Weighted clusters for a compass–Heisenberg-type model on the triangular lattice, K = (1, 1), J = 0.3

Spins 1/2 with Pauli matrices σ = (X, Y, Z) sit on the infinite triangular lattice. Its 2D cell has two sites (A1, A2), and A1(1,0) is A1 shifted by (1,0) cells. Each cell's six bonds form two symmetry classes:
class 1, K₁ = 1: x-bonds A1–A1(1,0), A2–A2(1,0) (making chains)
class 2, K₂ = 1: y-bonds A1–A2(1,0), A1–A2(1,−1); z-bonds A1–A2, A1–A2(0,−1) (making a connected net)
H = Σ K σᵞᵢσᵞⱼ + J Σ σᵢ·σⱼ counts each bond once, with J = 0.3. Here γ is the bond's own axis. Bound the ground-state energy per site, e.

Bounds are rounded outwards (lower ones down, upper ones up). Unless stated otherwise, gaps and percentages come from the printed numbers.

Let k₁, k₂ be the means of ⟨σᵞσᵞ⟩ over each class and c₁, c₂ those of ⟨σ·σ⟩ over each class. Then e = k₁ + 2k₂ + 0.3 c₁ + 0.6 c₂. A symmetry that permutes the bonds' axes permutes X, Y and Z with them, by a rotation that includes time reversal if the permutation is odd. One bond is diagonal in Bell states, with levels −1.9, −0.7, 1.3, 1.3. Term by term, e ≥ −3 × 1.9 = −5.7000.

Any state bounds e from above. These repeat a unit along the given cell vectors, perhaps with commuting or disjoint gates on top, so that interval arithmetic can evaluate them on the infinite lattice.
optimized unit | repeated by | e ≤
eight unentangled spins | (4,0) (0,1) | −1.3341
eight spins with 24 commuting gates exp(−iθSᶻSᶻ), one a bond, in local axes | (4,0) (0,1) | −1.6331
one 16-site and one 2-site cluster | (3,1) (3,−2) | −1.5855
one 14-site cluster joined by two 4-site and one 2-site gate | (3,−1) (1,2) | −1.6738

For Anderson's cluster bound, spread one cell's total couplings, 2 for k₁, 4 for k₂, 0.6 for c₁ and 1.2 for c₂, over the matching terms in a cluster, to make an operator W. Averaged over its symmetry copies, ⟨W⟩ = 2e in the ground state, so e ≥ λ/2 for its lowest eigenvalue λ. The weights can be tuned, and other terms added with weights that cancel over equivalent places, since neither changes that average. These are six of 47 clusters tried with tuned weights, each the best trade-off of bound and simplicity in its size range, except V, picked as a weaker contrast:
I, a triangle with two of its nine neighbours: A1, A2, A2(1,0), A1(1,0), A1(−1,0)
II, A1 with its six neighbours: A1, A1(1,0), A1(−1,0), A2, A2(1,0), A2(0,−1), A2(1,−1)
III, a triangle with six of its nine neighbours: A1, A2, A2(1,0), A1(1,0), A1(−1,0), A2(0,−1), A2(1,−1), A2(−1,0), A2(2,0)
IV, a triangle with seven of its nine neighbours and one further site: A1, A2, A2(1,0), A1(0,1), A2(0,−1), A2(1,−1), A1(0,−1), A1(1,0), A1(−1,0), A2(−1,0), A2(2,0)
V, A1 with its six neighbours and four further sites: A1, A1(1,0), A1(−1,0), A2, A2(1,0), A2(0,−1), A2(1,−1), A1(0,1), A1(0,−1), A1(2,0), A1(−2,0)
VI, A1 with its six neighbours and six further sites: A1, A1(1,0), A1(−1,0), A2, A2(1,0), A2(0,−1), A2(1,−1), A1(0,1), A1(0,−1), A2(−1,0), A2(2,0), A2(−1,−1), A2(2,−1)

The table has certified lower bounds on e, with the number of free weights in brackets. The gap is from a row's best bound to the best trial state's energy, relative to that energy's magnitude, 1.6738.
cluster | sites | bonds by class | equal weights | tuned weights | added pair terms | added four-site terms | gap | seconds
I | 5 | 3+4 | −2.3399 | −2.2414 (4) | −2.2413 (8) | −2.2352 (14) | 34% | 0.1
II | 7 | 4+8 | −2.2520 | −2.0423 (4) | −2.0330 (9) | −1.9993 (21) | 19% | 0.5
III | 9 | 6+10 | −2.1324 | −1.9813 (14) | −1.9621 (42) | not run | 17% | 4
IV | 11 | 6+14 | −2.0767 | −1.9424 (18) | −1.9023 (66) | not run | 14% | 26
V | 11 | 6+12 | −2.3523 | −2.0193 (8) | −1.9150 (30) | not run | 14% | 7
VI | 13 | 8+16 | −2.1499 | −1.9143 (10) | −1.8818 (42) | not run | 12% | 51
On VI, tuned weights close 49% of the gap from −2.1499 and added pair terms 6.8%.

Number the sites of VI from 1 to 13. Each row's terms share its weight evenly.
for | terms | equal weight | mean in a ground state of that W | tuned weight
k₁ | 1–2, 1–3 | 0.5 | −0.335 | 1.04
k₁ | 4–5, 6–7 | 0.5 | −0.218 | 0.51
k₁ | 4–10, 5–11, 6–12, 7–13 | 1 | −0.541 | 0.45
k₂ | 1–4, 1–5, 1–6, 1–7 | 1 | −0.498 | 1.83
k₂ | 2–5, 2–7, 3–4, 3–6 | 1 | −0.165 | 1.25
k₂ | 2–11, 2–13, 3–10, 3–12 | 1 | −0.732 | 0.49
k₂ | 4–8, 5–8, 6–9, 7–9 | 1 | −0.611 | 0.43
c₁ | 1–2, 1–3 | 0.15 | −0.977 | 0.21
c₁ | 4–5, 6–7 | 0.15 | 0.267 | 0.19
c₁ | 4–10, 5–11, 6–12, 7–13 | 0.3 | −1.654 | 0.2
c₂ | 1–4, 1–5, 1–6, 1–7 | 0.3 | −0.939 | 0.51
c₂ | 2–5, 2–7, 3–4, 3–6 | 0.3 | 0.655 | 0.39
c₂ | 2–11, 2–13, 3–10, 3–12 | 0.3 | −1.337 | 0.14
c₂ | 4–8, 5–8, 6–9, 7–9 | 0.3 | −1.293 | 0.16
Equal weights let c₂ be −1.337 on 2–11 but 0.655 on the equivalent 2–5. Tuning gives these two terms the weights 0.035 and 0.098, and both means become −0.626 in a mixture of the tuned W's lowest states. With these rounded weights, interval Cholesky factorization proves W ≥ −3.8293, so e ≥ −1.9147. The table's −1.9143 comes from a separate certificate, with the weights tuned to seven decimals.

That optimum still tells apart operators that the lattice makes equivalent. Added terms equalize the sets (a), (b) and (c) in turn, each the best of up to four tried, using ten of the 32 further free weights.
set | added terms | mean just before its turn | weight
(a) | Y₁Y₈, Y₁Y₉, Z₁Z₈, Z₁Z₉ | 0.345 | −0.22
(a) | Y₄Y₆, Z₅Z₇ | 0.339 | −0.13
(a) | Y₅Y₇, Z₄Z₆ | 0.469 | 0.33
(a) | Y₁₀Y₁₂, Z₁₁Z₁₃ | 0.331 | −0.06
(a) | Y₁₁Y₁₃, Z₁₀Z₁₂ | 0.676 | 0.08
(b) | Y₂Y₈, Y₂Y₉, Z₃Z₈, Z₃Z₉ | −0.027 | −0.07
(b) | Y₃Y₈, Y₃Y₉, Z₂Z₈, Z₂Z₉ | −0.006 | 0.05
(b) | Y₄Y₇, Y₅Y₆, Z₄Z₇, Z₅Z₆ | 0.011 | 0.14
(b) | Y₆Y₁₀, Y₄Y₁₂, Z₅Z₁₃, Z₇Z₁₁ | −0.031 | −0.03
(b) | Y₅Y₁₃, Y₇Y₁₁, Z₆Z₁₀, Z₄Z₁₂ | −0.033 | −0.09
(c) | Y₁Y₁₁, Y₁Y₁₃, Z₁Z₁₀, Z₁Z₁₂ | 0.090 | −0.08
(c) | Y₃Y₅, Y₃Y₇, Z₂Z₄, Z₂Z₆ | 0.128 | 0.13
(c) | Y₈Y₁₁, Y₉Y₁₃, Z₈Z₁₀, Z₉Z₁₂ | 0.061 | −0.05
The 14 earlier weights are now 1.33, 0.34, 0.33, 2.31, 0.87, 0.61, 0.21, 0.26, 0.19, 0.15, 0.61, 0.36, 0.1, 0.13. With this rounding, W ≥ −3.7766, so e ≥ −1.8883, a gain of 0.0264. With unrounded weights, the three steps bring 90%, 4% and 6% of the gain. The table's −1.8818 comes from a separate certificate, with all 42 free weights tuned to seven decimals.

The best lower bound is the table's entry for VI with added pair terms, whose certificate isn't printed. So −1.8818 ≤ e ≤ −1.6738, which is 0.3397 to 0.5477 below the unentangled state's −1.3341. Diagonalizing 16 sites with periods (4,0) (0,2) gives an uncertified −1.8264.
uncertified mean | optimum of cluster VI | best trial state | difference × coefficient in e
k₁ | −0.4700 | −0.1751 | 0.2949
k₂ | −0.4209 | −0.5168 | −0.1918
c₁ | −0.7155 | 0.7563 | 0.4415
c₂ | −0.5923 | −1.1535 | −0.3367
The last column adds up to 0.2079, which differs from cluster VI's gap of 0.2080 owing to rounding.

Retuning cluster IV, without added terms, at other values of J gives these bounds, beside its uncertified means:
J | e ≥ | k₁ | k₂ | c₁ | c₂
−0.3 | −1.1674 | −0.39 | −0.40 | 0.07 | −0.06
−0.1 | −1.2972 | −0.45 | −0.48 | −0.25 | −0.44
0.1 | −1.5799 | −0.45 | −0.48 | −0.63 | −0.50
0.5 | −2.3554 | −0.42 | −0.43 | −0.73 | −0.71
0.7 | −2.8031 | −0.40 | −0.40 | −0.85 | −0.72
1.1 | −3.7421 | −0.37 | −0.37 | −0.86 | −0.76
Used as a trial state at another J, the original ground state has energy e + (c₁ + 2c₂)(J − 0.3), which can't be below that row's bound. Since e ≤ −1.6738, J = 1.1 gives c₁ + 2c₂ ≥ (−3.7421 + 1.6738)/0.8 ≥ −2.586 and J = −0.1 gives c₁ + 2c₂ ≤ (−1.2972 + 1.6738)/(−0.4) ≤ −0.941.